Closing an energy window from both sides: 12 electrons in 8 orbitals of thiozone with its S2–S3 bond stretched to 2.95 Å

Thiozone (S₃, SMILES S=S=S, with its heavy atoms numbered from the left), with its S2–S3 bond stretched from 1.93 to 2.95 Å. It lies in the xy plane. Bond lengths in Å: S1–S2 1.93. We keep 12 electrons in 8 localized RHF/cc-pVDZ orbitals, and freeze the other 36. Filled in the mean field: 1 = s(S3), 2 = s(S1), 3 = πz(S1–S2), 4 = p(S2), 5 = p(S3), 6 = pz(S3). Empty: 7 = πz*(S1–S2), 8 = p′(S3).

H = Σ h_pq E_pq + ½ Σ (pq|rs)(E_pq E_rs − δ_qr E_ps), where E_pq = a_p†a_q + b_p†b_q, and a and b annihilate up and down electrons. Our bounds are for this finite model, defined by these rounded integrals, with h_pq = h_qp, (pq|rs) = (qp|rs) = (rs|pq) and all others zero. Repulsion integrals under 3 were replaced by their mean field. All energies are in millihartree.
h11 = −3983, h22 = −3151, h33 = −3014, h44 = −3138, h55 = −3400, h66 = −3396, h77 = −2851, h88 = −3435, h12 = −2, h14 = −70, h15 = −11, h18 = 147, h24 = −1, h25 = 2, h28 = 23, h36 = −4, h37 = 101, h45 = −2, h48 = 135, h67 = −44
(11|11) = 525, (11|22) = 118, (11|33) = 149, (11|44) = 200, (11|55) = 473, (11|66) = 472, (11|77) = 149, (11|88) = 459, (22|22) = 562, (22|33) = 332, (22|44) = 212, (22|55) = 118, (22|66) = 119, (22|77) = 359, (22|88) = 132, (33|33) = 377, (33|44) = 329, (33|55) = 147, (33|66) = 148, (33|77) = 362, (33|88) = 173, (44|44) = 449, (44|55) = 193, (44|66) = 194, (44|77) = 318, (44|88) = 234, (55|55) = 468, (55|66) = 415, (55|77) = 148, (55|88) = 404, (66|66) = 465, (66|77) = 149, (66|88) = 403, (77|77) = 367, (77|88) = 172, (88|88) = 443
(14|14) = 6, (15|15) = 104, (16|16) = 103, (18|18) = 97, (23|23) = 36, (27|27) = 57, (34|34) = 13, (37|37) = 113, (47|47) = 12, (48|48) = 36, (56|56) = 26, (58|58) = 25, (67|67) = 4, (68|68) = 25
(11|14) = 4, (11|18) = 4, (11|28) = −5, (11|37) = −23, (11|48) = −69, (11|67) = 27, (22|15) = 6, (22|18) = −14, (22|28) = 7, (22|36) = −10, (22|37) = 122, (22|48) = 24, (22|67) = −18, (33|18) = −23, (33|37) = −6, (33|48) = 46, (33|67) = −15, (44|14) = 3, (44|18) = −37, (44|36) = 6, (44|37) = −88, (44|48) = 62, (44|67) = −9, (55|14) = 4, (55|18) = −3, (55|28) = −5, (55|37) = −21, (55|48) = −58, (55|67) = 22, (66|14) = 4, (66|18) = −3, (66|28) = −5, (66|37) = −22, (66|48) = −57, (66|67) = 26, (77|18) = −22, (77|37) = 5, (77|48) = 43, (77|67) = −16, (88|14) = 7, (88|18) = −5, (88|28) = −5, (88|36) = 3, (88|37) = −31, (88|48) = −56, (88|67) = 19
(14|18) = −23, (14|48) = −4, (15|37) = 4, (15|58) = −3, (16|17) = 9, (16|68) = −3, (18|37) = 7, (18|67) = 3, (23|26) = −3, (23|27) = 44, (26|27) = −4, (34|38) = 3, (34|47) = −12, (34|78) = −4, (36|37) = −8, (37|48) = −17, (37|67) = −3, (38|47) = −3, (45|58) = −6, (46|68) = −6, (47|78) = 3, (48|67) = −8

We want a narrow window on the energy E of the lowest singlet. Is the lower bound or the trial state more at fault? The variational 2-RDM (two-electron reduced density matrix) lower bound, or bootstrap, is a semidefinite program. Its unknowns are the one- and two-body moments (expectation values), and it minimizes ⟨H⟩ under conditions that the true state meets. The moments that it finds, the minimizer, need not be those of any state. They can be taken real, and averaged over spin rotations and the changes of orbitals' signs that leave H unchanged. We start with the sum rules ⟨N⟩ = 12, ⟨E_pq N⟩ = 12⟨E_pq⟩ and ⟨S²⟩ = 0, and with ⟨O†O⟩ ≥ 0 for every O that removes two electrons (the P condition), adds two (Q) or moves one (G). At each step we try further conditions, going on to larger ones, up to a limit, if none gains much. We shortlist them by their results, and from that list keep the cheapest that gains at least three quarters as much as the best. We then try some larger trial states, and take the smallest that would gain more than that condition did. As if full CI were out of reach, we allow at most 285 coefficients.

For orbital 1, say, α1 = a1†a1, β1 = b1†b1, α1′ = 1 − α1, n1 = E11, m1 = 2 − n1, S1 is its spin, and z1, s1 and d1 project on zero, single and double occupation. A configuration lists the number of electrons in each orbital. The upper bound comes from a cheap configuration-interaction (CI) trial state, here CI in the configurations 22222110, 22212111, 22222200, 02222112, 22222020, 22202112 and 22220112, at −23451.221. Its main configurations, with their weights rounded down, are 22212111 58.0%, 22222110 31.0%, 22222200 9.7%, 22202112 1.0%, 22222020 0.07%, 02222112 0.05%. We start from the minimizer's likeliest configuration, and add others, now and later, in order of their gains in perturbation theory. Numbers are computed in floating point unless they are called proved. Proved bounds are rounded outwards. Unproved energies and gains can be off by 1 in their last digit, as we round them so that they add up. Working uses the printed numbers, an expectation value given without working uses the unrounded moments, and a 0 may be a small number rounded.

Step 1. P, Q and G give −23497.281, which leaves a gap of 46.060. We show a few of the moments, rounded, in units of 10⁻⁴. We mostly pick ones that differ a lot from the trial state's, or that a test below depends on.
moment | meaning | trial state | minimizer
m4 | holes in p(S2) | 6013 | 4262
m6 | holes in pz(S3) | 9032 | 6590
z3 | πz(S1–S2) empty | 0 | 375
m3n7 | holes in πz(S1–S2) times electrons in πz*(S1–S2) | 0 | 2717
S6·S7 | spin correlation of pz(S3) and πz*(S1–S2) | −5734 | −3743
E64² | a pair from p(S2) to pz(S3) | 0 | 380
E73² | a pair from πz(S1–S2) to πz*(S1–S2) | 0 | −2256
Against the trial state, the minimizer changes the terms of H that move no electrons by −5.14. Among the others, it saves most on moving a pair from πz(S1–S2) to πz*(S1–S2) (−25.49), then an electron from πz(S1–S2) to πz*(S1–S2) (−19.82), then an electron from pz(S3) to πz*(S1–S2) (−8.70).
With K = n7 + n8 electrons excited, ⟨K(K − 1)⟩/⟨K⟩ would be 1 for double excitations alone. It is 0.82 in the trial state and 1.21 in the minimizer, whose excitations come in larger bunches.

Erdahl's T1 condition is ⟨O†O + OO†⟩ ≥ 0 for any sum O of products of three annihilators. The three-body terms cancel. T2 is like T1, but for products of a creator followed by two annihilators. The negative eigenvalues of the whole T1 matrix, over spin orbitals, add up to −4329 in those units, with most weight on products of the orbitals 668 (18%), 477 (12%), 488 (9%) and 377 (8%). Those of T2 add up to −32143, led by 7†68 (7%), 6†47 (6%), 6†48 (4%) and 8†67 (3%).

To find the numbered tests, we scan thousands of simple inequalities at the minimizer, and pick a few that it breaks, favouring short ones with a large estimated gain.

(1) An orbital that is empty or doubly occupied acts as a spin ½ (Anderson's pseudospin), which adding a pair flips. W = ¼[(n4 − 1)(n6 − 1) + (E46² + E64²)] is a product of the pseudospins of p(S2) and pz(S3). It is ¼ or −¾ if neither is singly occupied, and otherwise 0. So W ≤ ¼(1 − s6).
⟨¼(1 − s6) − W⟩ = ⟨¼ m4 + ½ z6 − ¼ m4m6 − ½ E64²⟩ = ¼(4262) + ½(170) − ¼(4698) − ½(380) = −214, which is impossible. The trial state gives 3.8.

(2) X = n7 − m3, the electrons in πz(S1–S2) and πz*(S1–S2) less 2, takes integer values, so X² ≥ X.
⟨X⟩ = ⟨n7 − m3⟩ = 7287 − 1370 = 5917
⟨X²⟩ = ⟨m3 + n7 + 2 z3 + 2 d7 − 2 m3n7⟩ = 1370 + 7287 + 2(375) + 2(791) − 2(2717) = 5555
⟨½X(X − 1)⟩ = ½(5555) − ½(5917) = −181, which is impossible. The trial state gives 7.6.

Braces limit O to some orbitals. Three sets in braces give the orbitals for each of O's three factors. Doublet or quartet limits O to that spin. We can ask that a few orbitals have a positive reduced density matrix, with only the electron numbers and spins that the other orbitals can complete. Its higher moments are new unknowns, shared with any other condition on those orbitals.
A condition's cost is its number of Lagrange multipliers: one for an equation or inequality, and r(r + 1)/2 for each spin block with r rows, which makes 6304 for P, Q and G. Its least eigenvalue is that of its matrix at the current minimizer, in the moments' units, with a row for each distinct product of operators. Its gain is the rise in the bound when we add it and solve again. A density matrix has a row for each allowed state. Higher moments are chosen to make the least eigenvalue as large as possible, even where kept conditions share them.
To search for good orbitals for a type of condition, we estimate the gains of many choices, solve with up to three of the most promising, and list the best. Other candidates may just take the orbitals of a numbered test. In all we solve with 9 conditions, and list 7.
condition | cost | least eigenvalue | gain
(1) alone | 1 | – | 0.401
(2) alone | 1 | – | 0.762
density matrix of {3,7} | 15 | −34 | 0.778
T2 on {3,6,7}†{4,6}{4,8} | 276 | −392 | 0.787
density matrices of {3,4,6}, {4,6,7}, {4,6,8} and {4,7,8} | 364 | −63 | 2.984
quartet T2 on {4,6,7,8}†{3,6,7,8}{4,6,7,8} | 820 | −470 | 2.856
T1 on {3,4,6,7,8} | 875 | −509 | 4.140
We keep T1 on {3,4,6,7,8}, and the gap falls to 41.920.

We can also lower the upper bound. The trial state has 8 coefficients, one for each spin-adapted configuration, and we try some with more.
trial state | coefficients | fall in energy
the same CI with 22112121 and 22212201 added | 11 | 17.830
the same CI with 22112121, 22212201, 12222111, 22122120, 22022220, 02222202, 22222002 and 22220202 added | 18 | 32.703
CI with at most two singly occupied orbitals | 196 | 19.263
multireference CISD (up to two electrons moved from 22212111, 22222110 or 22222200) | 216 | 36.291
We move to the same CI with 22112121 and 22212201 added, at −23469.051, and the gap falls to 24.090.

Step 2.
moment | meaning | trial state | minimizer
m4 | holes in p(S2) | 6698 | 4533
m6 | holes in pz(S3) | 9453 | 6381
n7 | electrons in πz*(S1–S2) | 9928 | 7447
m6n8 | holes in pz(S3) times electrons in p′(S3) | 6599 | 4840
E73² | a pair from πz(S1–S2) to πz*(S1–S2) | 0 | −1995
⟨K(K − 1)⟩/⟨K⟩ is 1.15, against 0.92 in the trial state.

The negative eigenvalues of T1 add up to −654, led by 488 (32%), 577 (10%), 677 (7%) and 478 (6%). Those of T2 add up to −17191, led by 6†48 (5%), 4†48 (4%), 4†47 (3%) and 8†67 (3%).

(3) This tests the amplitude for moving a pair from pz(S3) to p′(S3) with the T2 operators u = a6†a4a8, v = b6†b4a8 and w = b8†a4b6, writing (u,v) for ⟨u†v + vu†⟩.
(u,u) = ⟨α4α6′α8 + α4′α6α8′⟩ = ⟨½ m4 − ¼ m4m6 − ¼ m4n8 + ¼ m6n8 − ⅓ S4·S6 + ⅓ S4·S8 − ⅓ S6·S8⟩ = 234
(v,v) = ⟨β4β6′α8 + β4′β6α8′⟩ = ⟨½ m4 − ¼ m4m6 − ¼ m4n8 + ¼ m6n8 − ⅓ S4·S6 − ⅓ S4·S8 + ⅓ S6·S8⟩ = 2796
(w,w) = ⟨α4β6β8′ + α4′β6′β8⟩ = ⟨1 − ½ m4 − ½ m6 − ½ n8 + ¼ m4m6 + ¼ m4n8 + ¼ m6n8 − ⅓ S4·S6 + ⅓ S4·S8 − ⅓ S6·S8⟩ = 4705
(u,v) = ⟨a4†b6†b4a6⟩ = ⟨−⅔ S4·S6⟩ = 895
(u,w) = ⟨a8†b8†b6a6⟩ = ⟨½ E86²⟩ = −545
(v,w) = 0
For O = 7u − 2v + w, (O,O) = 49(234) + 4(2796) + 4705 − 28(895) + 14(−545) − 4(0) = −5335, which is impossible. The trial state gives 6669.

(4) This tests the amplitude for moving a pair from pz(S3) to p′(S3) with the T2 operators u = E68a4, v = E64a8 and w = E86a4.
(u,u) = ⟨m4 − ½ m4m6 − ½ m4n8 + ½ m6n8 − 2 S6·S8⟩ = 206
(v,v) = ⟨m4 − ½ m4m6 − ½ m4n8 + ½ m6n8 − 2 S4·S6⟩ = 4819
(w,w) = ⟨2 − m4 − m6 − n8 + ½ m4m6 + ½ m4n8 + ½ m6n8 − 2 S6·S8⟩ = 9148
(u,v) = ⟨−½ m4 + ¼ m4m6 + ¼ m4n8 − ¼ m6n8 + S4·S6 − S4·S8 + S6·S8⟩ = 1434
(u,w) = ⟨E86²⟩ = −1090
(v,w) = ⟨−½ E86²⟩ = 545
For O = 7u − 2v + w, (O,O) = 49(206) + 4(4819) + 9148 − 28(1434) + 14(−1090) − 4(545) = −19074, which is impossible. The trial state gives 17781.

We solve with 16 conditions, and list 9. From a long list like this one we also drop some at random, but never the best of all.
condition | cost | least eigenvalue | gain
(3) with any coefficients | 6 | −104 | 0.211
density matrices of {3,4,6}, {4,6,7}, {4,6,8} and {4,7,8} | 364 | −23 | 1.750
T2 on {4,6,8} | 423 | −200 | 0.519
density matrix of {3,4,7,8} | 507 | −15 | 2.386
T1 on {4,5,6,7,8} | 875 | −110 | 0.137
T2 on {3,4,6,7,8}†{4,7}{6,8} | 1030 | −190 | 0.957
quartet T2 on {3,4,6,8}†{6,7,8}{1,3,4,7,8} | 1176 | −169 | 0.851
quartet T2 on {3,4,6,7,8} | 1275 | −185 | 1.592
T1 on {3,4,5,6,7,8} | 2695 | −120 | 0.328
We keep the density matrix of {3,4,7,8}, and the gap falls to 21.704.

trial state | coefficients | fall in energy
the same CI with 22122120, 12222111, 22022220, 22212021, 22112211, 22202202, 12212112 and 02222202 added | 22 | 16.584
CI with no singly occupied orbital (DOCI) | 28 | 1.016
multireference CISD (up to two electrons moved from 22212111 or 22222110) | 206 | 17.459
multireference CISD (up to two electrons moved from 22212111, 22222110 or 22112121) | 250 | 17.838
We move to the same CI with 22122120, 12222111, 22022220, 22212021, 22112211, 22202202, 12212112 and 02222202 added, at −23485.635, and the gap falls to 5.120.

Step 3.
moment | meaning | trial state | minimizer
m6 | holes in pz(S3) | 8103 | 6934
n7 | electrons in πz*(S1–S2) | 9214 | 8069
z1 | s(S3) empty | 14 | 19
S1·S8 | spin correlation of s(S3) and p′(S3) | −19 | −34
E73² | a pair from πz(S1–S2) to πz*(S1–S2) | −822 | −1519
Against the trial state, the minimizer changes the terms of H that move no electrons by −5.93. Among the others, it saves most on moving a pair from πz(S1–S2) to πz*(S1–S2) (−7.88), then a pair from p(S3) to p′(S3) (−2.99), then two electrons from p(S2) and pz(S3) to πz*(S1–S2) and p′(S3) (−2.58).

The negative eigenvalues of T1 add up to −162, led by 488 (38%), 668 (11%), 678 (6%) and 477 (6%). Those of T2 add up to −5086, led by 6†47 (5%), 6†48 (5%), 6†37 (3%) and 6†68 (3%).

(5) W = 3 S1·S8 + S1·S7 vanishes unless s(S3) has an unpaired electron. If only orbital 8 has one too, W ≥ −9/4, and if only 7 has, W ≥ −¾. If both have, W is 1 in the quartet and −1 ± ½√7 in the doublets. So, rounding down, W ≥ −(19/8) s1.
⟨(19/8) s1 + 3 S1·S8 + S1·S7⟩ = (19/8)(39) + 3(−34) + (−3) ≈ −12.4, which is impossible. The trial state gives 10.7. Mixing in 12.4/23.1 ≈ 54% of the trial state would repair it, so alone it can close at most that much of the gap.

(6) The spin of p′(S3) can couple to s(S3) only while that holds one electron, and S1·S8 is −¾ in a singlet and ¼ in a triplet. So S1·S8 ≥ −¾ s1.
⟨¾ s1 + S1·S8⟩ = ¾(39) + (−34) = −4.75, which is impossible. The trial state gives 1.5. So alone it can close at most 4.75/6.25 ≈ 76% of the gap.

We solve with 20 conditions, and list 9.
condition | cost | least eigenvalue | gain
(6) alone | 1 | – | 0.058
(5) alone | 1 | – | 0.029
(6) for every choice of orbitals | 56 | – | 0.063
(5) for every choice of orbitals | 336 | – | 0.037
density matrices of {3,4,6}, {4,6,7}, {4,6,8} and {4,7,8} | 364 | −10 | 0.141
density matrix of {1,4,6,8} | 507 | −5.4 | 0.407
density matrices of {1,4,6,7} and {1,4,6,8} | 1014 | −5.4 | 0.442
quartet T2 on {1,4,6,8}†{1,4,5,6,7,8}{3,4,5,6,7,8} | 3570 | −72 | 0.496
T2 on {3,4,5,6,7,8}†{4,5,6,7,8}{3,4,5,6,7,8} | 26250 | −142 | 0.753
We keep T2 on {3,4,5,6,7,8}†{4,5,6,7,8}{3,4,5,6,7,8}, and the gap falls to 4.367.

trial state | coefficients | fall in energy
the same CI with 12122121 and 22222002 added | 25 | 0.720
the same CI with 12122121, 22222002, 22220202 and 20222220 added | 27 | 1.222
the same CI with 12122121, 22222002, 22220202, 20222220, 22102122, 02022222, 22202022 and 12222201 added | 31 | 1.675
multireference CISD (up to two electrons moved from 22212111, 22222110 or 22222200) | 216 | 1.877
We move to the same CI with 12122121, 22222002, 22220202 and 20222220 added, at −23486.857, and the gap falls to 3.145.

Step 4. The unit is now 10⁻⁵.
moment | meaning | trial state | minimizer
m6 | holes in pz(S3) | 76214 | 70564
n7 | electrons in πz*(S1–S2) | 87096 | 82109
z2 | s(S1) empty | 25 | 70
S2·S8 | spin correlation of s(S1) and p′(S3) | 0 | 14
E73² | a pair from πz(S1–S2) to πz*(S1–S2) | −10535 | −14000

The negative eigenvalues of T1 add up to −48, led by 377 (86%) and 337 (12%). Those of T2 add up to −9445, led by 1†17 (6%), 1†18 (5%), 1†16 (4%) and 1†14 (4%).

T2′ extends T2 by letting each of its two squares add its own single annihilators, on any of the same orbitals, to O.
(7) This tests the amplitude for moving two electrons from p(S2) to s(S1) and p′(S3) with the T2′ operators u = a2E28, v = m2a8 and w = E24a4.
(u,u) = ⟨m2 − z2 − 2 S2·S8⟩ = 144 − 70 − 2(14) = 46
(v,v) = ⟨m2 + 2 z2⟩ = 144 + 2(70) = 284
(w,w) = ⟨½ m2 + z4 − ½ m2m4⟩ = ½(144) + 801 − ½(18) = 864
(u,v) = ⟨½ m2 + z2⟩ = ½(144) + 70 = 142
(u,w) = ⟨½ E24E84⟩ = ½(−112) = −56
(v,w) = ⟨−½ E24E84⟩ = −½(−112) = 56
For O = 10u − 5v + w, (O,O) = 100(46) + 25(284) + 864 − 100(142) + 20(−56) − 10(56) = −3316, which is impossible. The trial state gives 663.

We solve with 8 conditions, and list 7.
condition | cost | least eigenvalue | gain
(7) with any coefficients | 6 | −26 | 0.006
density matrix of {2,4,8} | 91 | −4.8 | 0.027
density matrix of {1,4,6,8} | 507 | −15 | 0.274
density matrices of {1,2,4,8} and {1,4,6,8} | 1014 | −15 | 0.312
quartet T2 on {1,4,6,8}†{1,4,5,6,7,8}{3,4,5,6,7,8} | 3570 | −100 | 0.241
quartet T2 on {1,2,4,8}†{1,3,4,5,6,7,8}{2,3,4,5,6,7,8} | 6328 | −85 | 0.239
T2 on {1,2,3,4,5,7,8}†{1,3,4}{1,2,4,6,7,8} | 30765 | −163 | 0.364
We keep the density matrix of {1,4,6,8}, and the gap falls to 2.871.

trial state | coefficients | fall in energy
the same CI with 22022022 and 02022222 added | 29 | 0.335
the same CI with 22022022, 02022222, 22102122, 22020222, 22202022, 12222201, 22122210 and 12122211 added | 36 | 0.850
CISD (up to two electrons moved from 22212111) | 196 | −2.225
multireference CISD (up to two electrons moved from 22212111, 22222110 or 22222200) | 216 | 0.655
We move to the same CI with 22022022 and 02022222 added, at −23487.192, and the gap falls to 2.536.

We stop here, as the conditions' gains have become small next to their total so far.

These four additions cost 28139. Leaving out each addition in turn would lose 0.279, 0.212, 0.620 and 0.274. For comparison, with the last trial state, P, Q and G would leave 5.411 with all of T1 at a cost of 15792, or 2.476 with all of T2′ at a cost of 164856.

For the conditions that we kept, the Lagrange multipliers write H as a constant plus terms with nonnegative expectation values (a sum-of-squares certificate, too long to print). Rounding them and the trial state, checking in exact arithmetic and rounding the result outwards proves −23489.729 ≤ E ≤ −23487.192.
Evaluating the certificate in the trial state shows where the remaining gap is, rounded so as to add up: 0.552 in Q, 0.807 in G, 0.155 in T1 on {3,4,6,7,8}, 0.270 in the density matrix of {3,4,7,8}, 0.637 in T2 on {3,4,5,6,7,8}†{4,5,6,7,8}{3,4,5,6,7,8} and 0.115 in the density matrix of {1,4,6,8}. The other condition has under 0.001. Full CI, which is affordable here, gives −23488.077, so 0.885 of the gap is the trial state's own error.